Bounds along a uniform stretch of FN¹⁴⁺

Two electrons move in the continuum around fixed nuclei: F and N are a distance R apart. In atomic units Ĥ = h₁ + h₂ + 1/r₁₂ + 63/R, with h = −∇²/2 − 9/r_F − 7/r_N, and the last term of Ĥ is the Coulomb energy among the centres. The point group is C∞v, of whose rotations about the z axis only multiples of 45° are used to sort the states. Enclose the lowest singlet and triplet at R = 0.25, 0.4 and 1, and the two-electron levels between those sizes.

Bounds are rounded outwards (lower ones down, upper ones up), with a²L rounded down and the tangents' coefficients up. Gaps come from the printed numbers.

Certified lower bounds on the lowest few levels of h are:

R | 1σ | 2σ | 3σ | 1π
0.25 | −71.923 | −42.130 | −23.296 | −27.514
0.4 | −59.372 | −43.059 | −20.337 | −24.376
1 | −47.560 | −33.738 | −19.317 | −17.148

The electrons' repulsion is positive, so filling those levels gives a lower bound, called bare. Bazley's bound restores part of the repulsion, by the Cauchy–Schwarz inequality 1/r₁₂ ≥ (Q r₁₂ Q)⁻¹ on a set Q of orbital pairs. Correlated Gaussians give the upper bound. If that lies below Bazley's bound ρ on the next level of the same symmetry (or a later one, if several are treated together), their residual, weighted by the inverse kinetic energy, gives a third lower bound (Temple and Lehmann). The lowest singlet has no node and so is totally symmetric, while for other spins the lower bounds are taken over every symmetry and Gaussians are tried in the likeliest. The leading configurations' weights are uncertified. These first tables omit the Coulomb energy among the centres, and give in brackets the gap to the upper bound as a share of the trial function's mean electron repulsion W.

R | lowest singlet found | W | bare | Bazley | ρ | best enclosure
0.25 | ¹Σ⁺ (1σ)² over 99% | 5.314 | −143.846 | −138.843 (8.3%) | −109.38 | [−138.4027487, −138.4026769] (0.0014%)
0.4 | ¹Σ⁺ (1σ)² 99% | 4.709 | −118.744 | −114.257 (9.3%) | −98.77 | [−113.817744, −113.817619] (0.0027%)
1 | ¹Σ⁺ (1σ)² over 99% | 5.303 | −95.120 | −90.253 (13%) | −80.28 | [−89.5766037, −89.5765085] (0.0018%)

R | lowest triplet found | W | bare | Bazley | ρ | best enclosure
0.25 | ³Σ⁺ 1σ 2σ over 99% | 3.150 | −114.053 | −110.944 (2.5%) | −93.15 | [−110.866098, −110.865746] (0.011%)
0.4 | ³Σ⁺ 1σ 2σ over 99% | 2.454 | −102.431 | −99.998 (2.1%) | −77.85 | [−99.946077, −99.945966] (0.0045%)
1 | ³Σ⁺ 1σ 2σ over 99% | 1.023 | −81.298 | −80.275 (19%) | −65.09 | [−80.079960, −80.079687] (0.027%)

R | triplet − singlet with Bazley's bounds | with the best
0.25 | [27.4586769, 27.977254] | [27.5365789, 27.5370027]
0.4 | [13.819619, 14.311034] | [13.871542, 13.871778]
1 | [9.3015085, 10.173313] | [9.4965485, 9.4969167]

Scaling lengths by R turns R²Ĥ into a kinetic energy plus R times a fixed potential, so for the total energy R²E is concave. At each size a, adding the centres' unrounded energy gives totals L ≤ E ≤ U. Chords of a²L bound R²E from below, and the trial function, of kinetic energy T, gives the tangent a²T + a(U − T)R from above. U is raised by 0.0001, which covers the rounding of T for R ≥ a/2.

a | singlet [L, U] | T | a²L | tangent | halfway to the next size
0.25 | [113.5972, 113.5975] | 80.1194 | 7.0998 | 5.0075 + 8.3696R | E(0.325) ∈ [66.6, 73.2]
0.4 | [43.6822, 43.6825] | 69.4885 | 6.9891 | 11.1182 − 10.3224R | E(0.7) ∈ [−20, 8]
1 | [−26.5767, −26.5764] | 75.3756 | −26.5767 | 75.3756 − 101.9520R | —

a | triplet [L, U] | T | a²L | tangent | halfway to the next size
0.25 | [141.1339, 141.1344] | 89.1402 | 8.8208 | 5.5713 + 12.9986R | E(0.325) ∈ [85.3, 92.3]
0.4 | [57.5539, 57.5542] | 75.2903 | 9.2086 | 12.0465 − 7.0944R | E(0.7) ∈ [−9, 15]
1 | [−17.0800, −17.0795] | 64.7834 | −17.0800 | 64.7834 − 81.8629R | —